Entropy of the three-colouring problem on the medial bow-tie lattice

The infinite medial bow-tie lattice has sites A to E in each cell (x,y). The bonds are A–B, A–C, A–D(0,−1), A–E(0,−1), B–C, B–C(−1,0), B–D, C–E, D–E, D–E(−1,0) and their translates, where a bare letter means cell 0. Each site has one of the colours a, b, c, and δᵢⱼ is 1 for equal colours and 0 otherwise. The Boltzmann weight has a factor (1 − δᵢⱼ) for each bond. Z sums these weights on a box of N sites with free boundaries. Bound p = lim (ln Z)/N, the entropy per site.

Bounds are rounded outwards (lower ones down, upper ones up). Gaps and percentages come from the printed numbers.

Give the states a, b, c independent probabilities (0, 0, 1) on A; (0, 1, 0) on B and E; (1, 0, 0) on C and D, which breaks no exclusion. No state has an entropy above p, so p ≥ 0.0000.

Order the sites by y, then x, then letter, and write the weight as a product of one factor W per site, which depends on that site and on a few earlier ones, its shield. Summing over the last site turns its W into a number R(shield), and so on backwards, so each site multiplies Z by between min R and max R. Moving a positive factor from some sites in one W to their translates in another leaves p unchanged, and can make R more even. Each site is numbered 0, and its shield 1, 2, … is the first k of its list.
A: E(0,−1), D(0,−1), C(−1,0), E(−1,0), D(1,−1), E(1,−1), D(2,−1), E(2,−1), D(−1,0), D(3,−1)
B: A, C(−1,0), E(−1,0), D(1,−1), E(1,−1), D(−1,0), D(2,−1), E(2,−1), D(3,−1), E(3,−1)
C: B, A, D(1,−1), E(1,−1), E(−1,0), D(2,−1), E(2,−1), D(−1,0), D(3,−1), E(3,−1)
D: B, E(−1,0), C, D(−1,0), D(1,−1), E(1,−1), D(2,−1), E(2,−1), D(−2,0), E(−2,0)
E: D, C, D(1,−1), E(1,−1), D(−1,0), E(−1,0), D(2,−1), E(2,−1), D(−2,0), E(−2,0)
Shield states are listed up to permuting the colours. States that break an exclusion within the shield cannot occur, and are left out.

With nothing moved, only the sites that interact with site 0 matter.
A: With the exclusion already obeyed on 1–2, W = (1 − δ₀₁)(1 − δ₀₂), and R = 1 always.
B: W = (1 − δ₀₁)(1 − δ₀₂), so R(aa) = 2, R(ab) = 1.
C: With the exclusion already obeyed on 1–2, W = (1 − δ₀₁)(1 − δ₀₂), and R = 1 always.
D: W = (1 − δ₀₁)(1 − δ₀₂), so R(aa) = 2, R(ab) = 1.
E: W = (1 − δ₀₁)(1 − δ₀₂), so R(aa) = 2, R(ab) = 1.
Hence 1 × 1 × 1 × 1 × 1 ≤ e^(5p) ≤ 1 × 2 × 1 × 2 × 2, and 0.000 ≤ p ≤ 0.416.

At k = 3, move factors from 1,2 of D to 0,3 of B and 1,2 of E to 0,3 of D.
A: With the exclusion already obeyed on 1–2, W = (1 − δ₀₁)(1 − δ₀₂), and R = 1 always.
B: With the exclusion already obeyed on 2–3, W = (1 − δ₀₁)(1 − δ₀₂) · (3/2)^δ₀₃, so R(aab) = 3/2 + 1 = 5/2, R(aba) = 1, R(abc) = 3/2.
C: With the exclusion already obeyed on 1–2, W = (1 − δ₀₁)(1 − δ₀₂), and R = 1 always.
D: With the exclusion already obeyed on 1–3, W = (1 − δ₀₁)(1 − δ₀₂) · (2/3)^δ₁₂ · 2^δ₀₃, so R(aab) = R(abc) = 4/3 + 2/3 = 2, R(abb) = 1.
E: W = (1 − δ₀₁)(1 − δ₀₂) · (1/2)^δ₁₂, and R = 2×1/2 = 1 always.
Hence 1 × 1 × 1 × 1 × 1 ≤ e^(5p) ≤ 1 × 5/2 × 1 × 2 × 1, and 0.000 ≤ p ≤ 0.322.

At k = 5, move factors from 1,4 of A to 4,0 of E; 2,4 of A to 3,0 of E; 1,3 of B to 0,4 of A; 2,5 of C to 0,4 of A; 1,5 of C to 0,3 of B; 1,2 of D to 0,3 of B; 2,3 of D to 5,0 of C and 1,2 of E to 0,3 of D.
A: With the exclusion already obeyed on 1–2, 3–4 and 1–5, W = (1 − δ₀₁)(1 − δ₀₂) · (5/7)^(δ₁₄ + δ₂₄) · (2/7)^δ₀₄ · (5/2)^δ₀₄, and R = 5/7 always.
B: With the exclusion already obeyed on 2–3 and 4–5, W = (1 − δ₀₁)(1 − δ₀₂) · (7/2)^δ₁₃ · (5/2)^δ₀₃ · (7/5)^δ₀₃, so R(aabab) = R(aabac) = R(aabba) = R(aabbc) = R(aabca) = R(aabcb) = 7/2 + 1 = 9/2, and otherwise R = 7/2.
C: With the exclusion already obeyed on 1–2 and 3–4, W = (1 − δ₀₁)(1 − δ₀₂) · (2/5)^(δ₀₅ + δ₁₅ + δ₂₅), and R = 2/5 always.
D: With the exclusion already obeyed on 1–3 and 2–4, W = (1 − δ₀₁)(1 − δ₀₂) · (5/7)^δ₁₂ · (5/2)^(δ₀₃ + δ₂₃), and R = 25/14 + 5/7 = 5/2 always.
E: With the exclusion already obeyed on 3–4, W = (1 − δ₀₁)(1 − δ₀₂) · (7/5)^(δ₀₃ + δ₀₄) · (2/5)^δ₁₂, so R(aaaba) = R(aaabb) = R(aaabc) = R(aabaa) = R(aabab) = R(aabac) = 14/25 + 2/5 = 24/25, R(aabca) = R(aabcb) = R(aabcc) = 2×14/25 = 28/25, R(ababa) = R(ababb) = R(ababc) = R(abbaa) = R(abbab) = R(abbac) = 1, and otherwise R = 7/5.
Hence 5/7 × 7/2 × 2/5 × 5/2 × 24/25 ≤ e^(5p) ≤ 5/7 × 9/2 × 2/5 × 5/2 × 7/5, and 0.175 ≤ p ≤ 0.301.

Next, arbitrary moved factors are optimized for each side separately, the lower one by a local search. The upper bound is then the Markov entropy decomposition, which replaces the entropy per site by that of a site given its shield. Gaps are relative to Δ ≈ 0.214, the midpoint of the best bounds.
k | shield states | p ≥ | p ≤ | gap/Δ | time
2 | 8 | 0.000 | 0.416 | 194% | 0.1 s
3 | 17 | 0.000 | 0.322 | 150% | 0.2 s
4 | 36 | 0.000 | 0.322 | 150% | 0.2 s
5 | 93 | 0.176 | 0.267 | 43% | 0.4 s
6 | 168 | 0.176 | 0.248 | 34% | 2 s
7 | 336 | 0.178 | 0.246 | 32% | 7 s
8 | 672 | 0.185 | 0.236 | 24% | 0.9 s
9 | 1,632 | 0.192 | 0.235 | 20% | 4 s
10 | 2,688 | 0.193 | 0.234 | 19% | 11 s

The table's lower bounds first beat the product state's at k = 5. The Bethe approximation, 0.2877, lies 25% of Δ above the best upper bound. At k = 7, the upper bound is 0.416 with nothing moved, no better with one-site factors, 0.256 with pairs, 0.250 with triples and 0.246 with four-site factors, as with all factors.